Carrying a T2′ certificate to a new geometry

Example 1: methylgermane, in 3-21G

Methylgermane (CH₆Ge, SMILES C[GeH3]). Its nuclei are fixed at these points, in Å:
C 0 1.569 0
Ge 0 −0.39 0
H3 1.017 1.954 0
H4 −0.508 1.954 0.88
H5 −0.508 1.954 −0.88
H6 0.695 −0.935 1.204
H7 −1.391 −0.935 0
H8 0.695 −0.935 −1.204
We keep 14 electrons in 28 localized RHF/3-21G orbitals, and freeze 30 core electrons. Filled in Hartree–Fock: 1 = σ(C–Ge), 2 = σ(C–H3), 3 = σ(C–H4), 4 = σ(C–H5), 5 = σ(Ge–H6), 6 = σ(Ge–H7), 7 = σ(Ge–H8). Empty: 8 = σ*(C–Ge), 9 = σ*(C–H3), 10 = σ*(C–H4), 11 = σ*(C–H5), 12 = σ*(Ge–H6), 13 = σ*(Ge–H7), 14 = σ*(Ge–H8). Outer (empty, and beyond the valence shells): 15–18 = s, px, py, pz on C; 19–22 = s, px, py, pz on Ge; 23 = s on H3; 24 = s on H4; 25 = s on H5; 26 = s on H6; 27 = s on H7; 28 = s on H8.

At each geometry H is the Hamiltonian in its own such orbitals, defined by its integrals rounded to doubles, and E₀ is its lowest singlet energy, in this finite basis and not the continuum. Energies are in millihartree, measured from −2106.46010 hartree. Hartree–Fock means the solution that our iterations reach, which need not be the lowest. Bounds are proved, rounding errors included, and other numbers are only computed. The bounds are rounded outwards, and the windows between them come from the printed numbers. A solve can stop short of its optimum, usually by under 0.1 millihartree, so two solves of the same program can differ slightly.

A lower bound L comes from a semidefinite program that writes H − L as a sum of squares, plus terms that vanish at this electron number and spin. The P, Q and G conditions supply the squares O†O in which O is a sum of terms a_p a_q (P), of terms a†_p a†_q (Q), or of terms a†_p a_q and a constant (G). The T2′ condition supplies (C + u)†(C + u) + (C + v)(C + v)†, whose three-body parts cancel. Here C is a sum of cubic terms a†_p a_q a_r, and u and v are sums of single annihilators. We use the doublet part of T2′, in which C has spin ½ and is a sum of terms E_pq a_r, where E_pq = a†_p↑ a_q↑ + a†_p↓ a_q↓. The dual program minimizes the energy over one- and two-electron density matrices that give the vanishing terms a zero mean and no allowed square a negative one. No real state need have these relaxed density matrices.

Upper bounds come from selected-CI trial states of up to about 2 million determinants. For each state we try two or more choices of orbitals and starting point, suggested by a rough solve with T2′, and keep the most promising. The number in brackets after each upper bound is the state's second-order perturbation correction, which estimates how far the bound is from the truth, unless the search has missed a lower state. Where a second-order correction has too many terms to sum, we estimate it from a random sample of them. Here Hartree–Fock gives 0.0, and E₀ ≤ −182.6 (−0.86). P, Q and G give E₀ ≥ −236.6, a window of 54.0, and adding T2′ gives E₀ ≥ −184.8, a window of 2.2.

We now move the nuclei, and try to reuse that certificate. Its coefficients refer to orbitals, so we first rotate the new Hartree–Fock orbitals, among those of equal occupation, to overlap the old ones as well as they can, comparing their coefficients on symmetrically orthogonalized atomic orbitals. The old relaxed density matrices still satisfy every condition, so their energy with the new H is a ceiling on any of these lower bounds. We try these ways.
- Unchanged: keep the old Q, G and T2′ squares, and charge each pair of electrons the lowest eigenvalue of what is left of H.
- Fixed T2′ squares: multiply their sum by θ, and solve the cheaper program for new P, Q and G squares.
- Repaired: adjust all the old coefficients by least squares until the identity holds. The first 20 steps also penalize the squares' mean at the old density matrices.
- Warm start: take some steps of an iterative solver from the old squares and density matrices, and then make the identity exact, raising the penalty on its error over 120 more steps before a final least-squares repair.
- Cold start: do the same from Hartree–Fock.

C–Ge goes from 1.96 Å to 2.30 Å, where the nuclei that differ from the full geometry above are at Ge 0 −0.731 0; H6 0.695 −1.276 1.204; H7 −1.391 −1.276 0; H8 0.695 −1.276 −1.204.
The least singular value of the orbitals' overlap is 0.99. Among the largest changes, the Fock matrix has f(8,8) going from 359 to 272, f(1,1) going from −561 to −476 and f(15,15) going from 1903 to 1823, and the repulsion has (1,1|1,1) going from 557 to 498, (1,1|11,11) going from 399 to 373 and (1,1|4,4) going from 394 to 369.
Hartree–Fock gives 26.9, and the ceiling is −159.5. A new trial state gives E₀ ≤ −161.5 (−1.1).
way | E₀ ≥ | window
unchanged | −4870 | about 4700
P, Q and G alone | −214.7 | 53.2
fixed T2′ squares, θ = 0.5 | −195.8 | 34.3
fixed T2′ squares, θ = 0.8 | −317 | about 160
repaired | −166.6 | 5.1
warm start, 30 steps | −164.0 | 2.5
cold start, 30 steps | −164.6 | 3.1
warm start, 100 steps | −164.0 | 2.5
cold start, 100 steps | −164.1 | 2.6
converged | −163.9 | 2.4

C–Ge goes from 1.96 Å to 2.75 Å, where the nuclei that differ from the full geometry above are at Ge 0 −1.181 0; H6 0.695 −1.726 1.204; H7 −1.391 −1.726 0; H8 0.695 −1.726 −1.204.
The least singular value of the orbitals' overlap is 0.97. Among the largest changes, the Fock matrix has f(1,1) going from −561 to −396, f(8,8) going from 359 to 209 and f(15,15) going from 1903 to 1762, and the repulsion has (1,1|1,1) going from 557 to 436, (1,1|11,11) going from 399 to 343 and (1,1|4,4) going from 394 to 341.
Hartree–Fock gives 88.2, and the ceiling is −95.2. A new trial state gives E₀ ≤ −112.3 (−0.99).
way | E₀ ≥ | window
unchanged | −9410 | about 9300
P, Q and G alone | −164.9 | 52.6
fixed T2′ squares, θ = 0.5 | −272 | about 160
fixed T2′ squares, θ = 0.2 | −166.1 | 53.8
repaired | −149.7 | 37.4
warm start, 30 steps | −115.2 | 2.9
cold start, 30 steps | −115.7 | 3.4
warm start, 100 steps | −114.9 | 2.6
cold start, 100 steps | −115.1 | 2.8
converged | −114.8 | 2.5

C–Ge goes from 1.96 Å to 3.30 Å, where the nuclei that differ from the full geometry above are at Ge 0 −1.731 0; H6 0.695 −2.277 1.204; H7 −1.391 −2.277 0; H8 0.695 −2.277 −1.204.
The least singular value of the orbitals' overlap is 0.95. Among the largest changes, the Fock matrix has f(1,1) going from −561 to −334, f(8,8) going from 359 to 172 and f(15,15) going from 1903 to 1727, and the repulsion has (1,1|1,1) going from 557 to 382, (1,1|11,11) going from 399 to 314 and (1,1|15,15) going from 407 to 326.
Hartree–Fock gives 154.9, and the ceiling is −25.0. A new trial state gives E₀ ≤ −69.6 (−1.0).
way | E₀ ≥ | window
unchanged | −12800 | about 13000
P, Q and G alone | −121.8 | 52.2
fixed T2′ squares, θ = 0.5 | −431 | about 360
fixed T2′ squares, θ = 0.2 | −163.4 | 93.8
repaired | −190 | about 120
warm start, 30 steps | −73.5 | 3.9
cold start, 30 steps | −73.7 | 4.1
warm start, 100 steps | −72.6 | 3.0
cold start, 100 steps | −72.8 | 3.2
converged | −72.2 | 2.6

C–Ge goes from 1.96 Å to 3.95 Å, where the nuclei that differ from the full geometry above are at Ge 0 −2.381 0; H6 0.695 −2.927 1.204; H7 −1.391 −2.927 0; H8 0.695 −2.927 −1.204.
The least singular value of the orbitals' overlap is 0.94. Among the largest changes, the Fock matrix has f(1,1) going from −561 to −291, f(8,8) going from 359 to 144 and f(15,15) going from 1903 to 1695, and the repulsion has (1,1|1,1) going from 557 to 340, (1,1|11,11) going from 399 to 292 and (1,1|15,15) going from 407 to 302.
Hartree–Fock gives 214.0, and the ceiling is 34.5. A new trial state gives E₀ ≤ −48.3 (−0.97).
way | E₀ ≥ | window
unchanged | −15100 | about 15000
P, Q and G alone | −99.2 | 50.9
fixed T2′ squares, θ = 0.5 | −528 | about 480
fixed T2′ squares, θ = 0.2 | −195 | about 150
repaired | −238 | about 190
warm start, 30 steps | −54.3 | 6.0
cold start, 30 steps | −53.4 | 5.1
warm start, 100 steps | −51.8 | 3.5
cold start, 100 steps | −52.2 | 3.9
converged | −50.9 | 2.6

Example 2: nitrosyl chloride with its O–N bond stretched to 2.00 Å, in cc-pVDZ

The definitions and methods carry over from above, with every symbol now referring to this example.

Nitrosyl chloride (ClNO, SMILES O=NCl), with its O–N bond stretched from 1.16 to 2.00 Å. Its nuclei are fixed at these points, in Å:
O −0.9 −2.104 0
N 0.519 −0.694 0
Cl −0.07 0.999 0
We keep 18 electrons in 39 localized RHF/cc-pVDZ orbitals, and freeze 14 core electrons. Filled in Hartree–Fock: 1 = s(O), 2 = p(O), 3 = pz(O), 4 = s(N), 5 = p(N), 6 = σ(N–Cl), 7 = s(Cl), 8 = pz(Cl), 9 = p(Cl). Empty: 10 = p′(O), 11 = pz(N), 12 = σ*(N–Cl). Outer (empty, and beyond the valence shells): 13–21 = s, px, py, pz, dxy, dyz, dz², dxz, dx²−y² on O; 22–30 = s, px, py, pz, dxy, dyz, dz², dxz, dx²−y² on N; 31–39 = s, px, py, pz, dxy, dyz, dz², dxz, dx²−y² on Cl.

Energies are in millihartree, measured from −588.71069 hartree.

Here Hartree–Fock gives 254.9, and E₀ ≤ −345.6 (−16.8). P, Q and G give E₀ ≥ −564.2, a window of 218.6, and adding T2′ gives E₀ ≥ −380.5, a window of 34.9.

We now move the nuclei, and try to reuse that certificate.

O–N goes from 2.00 Å to 1.75 Å, where the nuclei that differ from the full geometry above are at O −0.722 −1.927 0.
The least singular value of the orbitals' overlap is 0.98. Among the largest changes, the Fock matrix has f(13,13) going from 1602 to 1748, f(17,26) going from −170 to −310 and f(10,26) going from −44 to −163, and the repulsion has (5,5|10,10) going from 353 to 450, (10,10|11,11) going from 308 to 392 and (4,4|10,10) going from 343 to 427.
Hartree–Fock gives 225.5, and the ceiling is −319.3. A new trial state gives E₀ ≤ −365.8 (−24.7).
way | E₀ ≥ | window
unchanged | −26200 | about 26000
P, Q and G alone | −595 | about 230
fixed T2′ squares, θ = 0.5 | −562 | about 200
fixed T2′ squares, θ = 0.8 | −757 | about 390
repaired | −463.9 | 98.1
warm start, 20 steps | −412.4 | 46.6
cold start, 20 steps | −429.2 | 63.4
warm start, 80 steps | −409.9 | 44.1
cold start, 80 steps | −417.9 | 52.1
converged | −408.9 | 43.1

O–N goes from 2.00 Å to 2.40 Å, where the nuclei that differ from the full geometry above are at O −1.184 −2.385 0.
The least singular value of the orbitals' overlap is 0.99. Among the largest changes, the Fock matrix has f(13,13) going from 1602 to 1451, f(17,26) going from −170 to −31 and f(13,26) going from −186 to −82, and the repulsion has (5,5|10,10) going from 353 to 264, (4,4|10,10) going from 343 to 265 and (10,10|26,26) going from 326 to 255.
Hartree–Fock gives 270.9, and the ceiling is −308.1. A new trial state gives E₀ ≤ −331.4 (−19.8).
way | E₀ ≥ | window
unchanged | −21600 | about 21000
P, Q and G alone | −541 | about 210
fixed T2′ squares, θ = 0.5 | −517 | about 190
fixed T2′ squares, θ = 0.8 | −678 | about 350
repaired | −439.6 | about 110
warm start, 20 steps | −378.2 | 46.8
cold start, 20 steps | −432.4 | about 100
warm start, 80 steps | −368.5 | 37.1
cold start, 80 steps | −401.2 | 69.8
converged | −366.1 | 34.7

O–N goes from 2.00 Å to 1.50 Å, where the nuclei that differ from the full geometry above are at O −0.545 −1.751 0.
The least singular value of the orbitals' overlap is 0.88. Among the largest changes, the Fock matrix has f(10,26) going from −44 to −363, f(21,30) going from 52 to 357 and f(10,17) going from 3 to 292, and the repulsion has (5,5|10,10) going from 353 to 581, (3,3|11,11) going from 256 to 481 and (3,3|3,3) going from 775 to 551.
Hartree–Fock gives 139.3, and the ceiling is 169.5. A new trial state gives E₀ ≤ −430.7 (−19.9).
way | E₀ ≥ | window
unchanged | −69900 | about 69000
P, Q and G alone | −645 | about 210
fixed T2′ squares, θ = 0.5 | −1196 | about 770
fixed T2′ squares, θ = 0.2 | −706 | about 280
repaired | −637 | about 210
warm start, 20 steps | −474.3 | 43.6
cold start, 20 steps | −475.2 | 44.5
warm start, 80 steps | −467.3 | 36.6
cold start, 80 steps | −466.6 | 35.9
converged | −464.1 | 33.4